Where Temple's bound loses for ¹A′, ³A′ and ³A″ in LiH₂³⁺ (isosceles triangle with apex angle 90°, R = 2.5 bohr)

Two electrons move in the continuum around fixed nuclei: Li and H(2) are each a distance R from H(1), at an angle of 90°, where R = 2.5. In atomic units Ĥ = h₁ + h₂ + 1/r₁₂, with h = −∇²/2 − 3/r_Li − 1/r_H(1) − 1/r_H(2). Energies omit the nuclear repulsion, 1/2.5 + 3/2.5 + 3/3.5355 ≈ 2.449. The point group is Cs, with Li at (1.12, 0, 0), H(1) at (−1.12, −1.12, 0) and H(2) at (−2.24, 1.12, 0). In each of the sectors ¹A′ (totally symmetric), ³A′ and ³A″ (transforming like z), the levels are E₀ ≤ E₁ ≤ …, with each multiplet counted once. How is a trial function's residual spread over kinetic energy, and what does weighting it gain?

Bounds are rounded outwards (lower ones and ρ down, upper ones up), and gaps and percentages come from the printed numbers. Gaps, w and w·m are rounded up, and shares of ‖r‖² down.

Certified lower bounds on the levels of h include −5.186 (1a′), −2.230 (2a′), −1.838 (3a′), −1.781 (1a″), −1.643 (4a′), −1.219 (2a″) and −1.064 (3a″). Their sums bound the levels of Ĥ, as the repulsion is positive. Bazley's projection, 1/r₁₂ ≥ (Q r₁₂ Q)⁻¹ with Q spanned by the pairs of 30 orbitals, restores part of it:

sector | some low configurations without repulsion | Bazley's E₀ ≥ | Bazley's E₁ ≥
¹A′ | (1a′)² −10.372, 1a′ 2a′ −7.416, 1a′ 3a′ −7.024 | −8.799 | −6.919
³A′ | 1a′ 2a′ −7.416, 1a′ 3a′ −7.024, 1a′ 4a′ −6.829 | −6.942 | −6.559
³A″ | 1a′ 1a″ −6.967, 1a′ 2a″ −6.405, 1a′ 3a″ −6.250 | −6.369 | −6.032

For a normalized ψ of K symmetrized correlated Gaussians, λ = ⟨Ĥ⟩ is an upper bound and r = (Ĥ − λ)ψ is the residual. If λ < ρ ≤ E₁, then (Ĥ − E₀)(Ĥ − ρ) ≥ 0, which gives Temple's E₀ ≥ λ − ‖r‖²/(ρ − λ). Even with half its kinetic energy, h is certified to stay above −10.9. So with T the electrons' kinetic energy and any s > 0, Ĥ + c ≥ (T + s)/2 for c = 21.8 + s/2. Dividing the product by Ĥ + c discounts the residual's short wavelengths, and gives the weighted bound E₀ ≥ λ − μ(ρ + c)/(ρ − λ) for a certified μ ≥ 2⟨r|(T + s)⁻¹|r⟩. Both norms are rounded up far enough to cover the rounding of λ.

Both norms come from m(t) = ⟨r|exp(−tT)|r⟩, in which kinetic energies above about 1/t are damped: ‖r‖² = m(0), and μ must be at least 2∫exp(−st)m(t)dt over t > 0. That integrand is convex, so trapezoids overestimate it, and any μ ≥ Σ w·m will do. The weight w is exp(−st) times the lengths of the intervals beside t, with 2/s for the unbounded one. Each sector's first table has m for several bases, and that sum for the largest, all rounded up. Its second compares some smaller bases' gaps with their error, estimated by the height δ of their λ above the best one.

¹A′ has ρ = −6.919, s = 5 and c = 24.3:

t | m, K = 8 | m, K = 32 | m, K = 128 | w | w·m
0 | 12.3 | 2.11 | 0.376 | 2.00×10⁻⁷ | 7.52×10⁻⁸
2×10⁻⁷ | not computed | not computed | 0.0697 | 1.00×10⁻⁶ | 6.97×10⁻⁸
1×10⁻⁶ | not computed | not computed | 0.0135 | 4.80×10⁻⁶ | 6.48×10⁻⁸
5×10⁻⁶ | not computed | 0.527 | 0.00291 | 1.90×10⁻⁵ | 5.53×10⁻⁸
2×10⁻⁵ | not computed | 0.197 | 0.00104 | 9.50×10⁻⁵ | 9.88×10⁻⁸
0.0001 | 4.42 | 0.0627 | 0.000356 | 0.000480 | 1.71×10⁻⁷
0.0005 | 1.28 | 0.0147 | 0.000109 | 0.00190 | 2.08×10⁻⁷
0.002 | 0.387 | 0.00397 | 3.55×10⁻⁵ | 0.00941 | 3.35×10⁻⁷
0.01 | 0.0819 | 0.000938 | 8.12×10⁻⁶ | 0.0457 | 3.72×10⁻⁷
0.05 | 0.0122 | 0.000191 | 1.16×10⁻⁶ | 0.148 | 1.72×10⁻⁷
0.2 | 0.00241 | 3.38×10⁻⁵ | 1.67×10⁻⁷ | 0.203 | 3.40×10⁻⁸

The sum is at most 1.66×10⁻⁶. With μ = 1.66×10⁻⁶ and λ = −8.6511733 the gap is 1.66×10⁻⁶·17.381/1.7321733 ≤ 0.0000167, against Temple's 0.376/1.7321733 ≤ 0.218. So E₀ ∈ [−8.6511900, −8.6511733].

K | λ | δ | ‖r‖² | μ | Temple gap/δ | weighted gap/δ
1 | −7.877 | 0.774 | 40.3 | 1.35 | 54 | 32
2 | −8.458 | 0.193 | 35.9 | 0.395 | 121 | 23
4 | −8.605 | 0.0462 | 23.0 | 0.107 | 295 | 24

³A′ has ρ = −6.559, s = 5 and c = 24.3:

t | m, K = 16 | m, K = 64 | m, K = 256 | w | w·m
0 | 8.01 | 1.52 | 0.313 | 1.00×10⁻⁶ | 3.13×10⁻⁷
1×10⁻⁶ | not computed | not computed | 0.0241 | 5.00×10⁻⁶ | 1.21×10⁻⁷
5×10⁻⁶ | not computed | not computed | 0.00675 | 1.90×10⁻⁵ | 1.29×10⁻⁷
2×10⁻⁵ | not computed | 0.209 | 0.00249 | 9.50×10⁻⁵ | 2.37×10⁻⁷
0.0001 | 3.02 | 0.0861 | 0.000855 | 0.000480 | 4.11×10⁻⁷
0.0005 | 0.925 | 0.0245 | 0.000299 | 0.00190 | 5.69×10⁻⁷
0.002 | 0.326 | 0.00754 | 0.000117 | 0.00941 | 1.11×10⁻⁶
0.01 | 0.105 | 0.00175 | 3.48×10⁻⁵ | 0.0457 | 1.60×10⁻⁶
0.05 | 0.0218 | 0.000346 | 8.03×10⁻⁶ | 0.148 | 1.19×10⁻⁶
0.2 | 0.00417 | 7.83×10⁻⁵ | 1.55×10⁻⁶ | 0.203 | 3.15×10⁻⁷

The sum is at most 6.00×10⁻⁶. With μ = 6.00×10⁻⁶ and λ = −6.934163 the gap is 6.00×10⁻⁶·17.741/0.375163 ≤ 0.000284, against Temple's 0.313/0.375163 ≤ 0.835. So E₀ ∈ [−6.934447, −6.934163].

K | λ | δ | ‖r‖² | μ | Temple gap/δ | weighted gap/δ
2 | −6.721 | 0.213 | 23.9 | 0.332 | 693 | 171
4 | −6.856 | 0.0782 | 17.0 | 0.0980 | 732 | 75
8 | −6.898 | 0.0362 | 11.5 | 0.0469 | 937 | 68
16 | −6.924 | 0.0102 | 8.01 | 0.0160 | 2151 | 76
32 | −6.9325 | 0.00166 | 3.28 | 0.00325 | 5290 | 93

³A″ has ρ = −6.032, s = 5 and c = 24.3:

t | m, K = 16 | m, K = 64 | m, K = 256 | w | w·m
0 | 4.43 | 1.02 | 0.469 | 1.00×10⁻⁶ | 4.69×10⁻⁷
1×10⁻⁶ | not computed | not computed | 0.0763 | 5.00×10⁻⁶ | 3.82×10⁻⁷
5×10⁻⁶ | not computed | not computed | 0.0147 | 1.90×10⁻⁵ | 2.80×10⁻⁷
2×10⁻⁵ | not computed | 0.0754 | 0.00509 | 9.50×10⁻⁵ | 4.84×10⁻⁷
0.0001 | 0.775 | 0.0289 | 0.00172 | 0.000480 | 8.26×10⁻⁷
0.0005 | 0.253 | 0.00967 | 0.000613 | 0.00190 | 1.17×10⁻⁶
0.002 | 0.0963 | 0.00360 | 0.000246 | 0.00941 | 2.32×10⁻⁶
0.01 | 0.0278 | 0.00104 | 7.64×10⁻⁵ | 0.0457 | 3.50×10⁻⁶
0.05 | 0.00737 | 0.000228 | 1.98×10⁻⁵ | 0.148 | 2.94×10⁻⁶
0.2 | 0.00173 | 5.00×10⁻⁵ | 4.12×10⁻⁶ | 0.203 | 8.37×10⁻⁷

The sum is at most 1.33×10⁻⁵. With μ = 1.33×10⁻⁵ and λ = −6.356312 the gap is 1.33×10⁻⁵·18.268/0.324312 ≤ 0.000750, against Temple's 0.469/0.324312 ≤ 1.45. So E₀ ∈ [−6.357062, −6.356312].

K | λ | δ | ‖r‖² | μ | Temple gap/δ | weighted gap/δ
2 | −6.169 | 0.187 | 23.0 | 0.308 | 898 | 220
4 | −6.301 | 0.0553 | 16.5 | 0.0867 | 1109 | 106
8 | −6.341 | 0.0153 | 8.67 | 0.0198 | 1834 | 77

At most 2.72 m(t) of ‖r‖² can lie at kinetic energies T < 1/t, so the rest lies higher. That share is shown for the largest basis, using a lower bound on its ‖r‖². The table also gives the factors by which the error and the two norms fall as K grows, and the enclosure's width relative to the ionization energy (the ion's ground energy, from a separate trial function, less this level's upper bound: −5.184 + 8.651 = 3.467 for ¹A′, −5.184 + 6.934 = 1.750 for ³A′, −5.184 + 6.356 = 1.172 for ³A″).

sector | share of ‖r‖² | K | δ falls by | μ by | ‖r‖² by | width | seconds for the largest basis
¹A′ | 1 − 2.72·0.0135/0.375 ≥ 90% at T > 1000000 | 1 → 4 | 17 | 13 | 1.8 | 0.00048% | 16
³A′ | 1 − 2.72·0.0241/0.312 ≥ 78% at T > 1000000 | 8 → 32 | 22 | 14 | 3.5 | 0.016% | 47
³A″ | 1 − 2.72·0.0147/0.467 ≥ 91% at T > 200000 | 2 → 8 | 12 | 16 | 2.7 | 0.064% | 69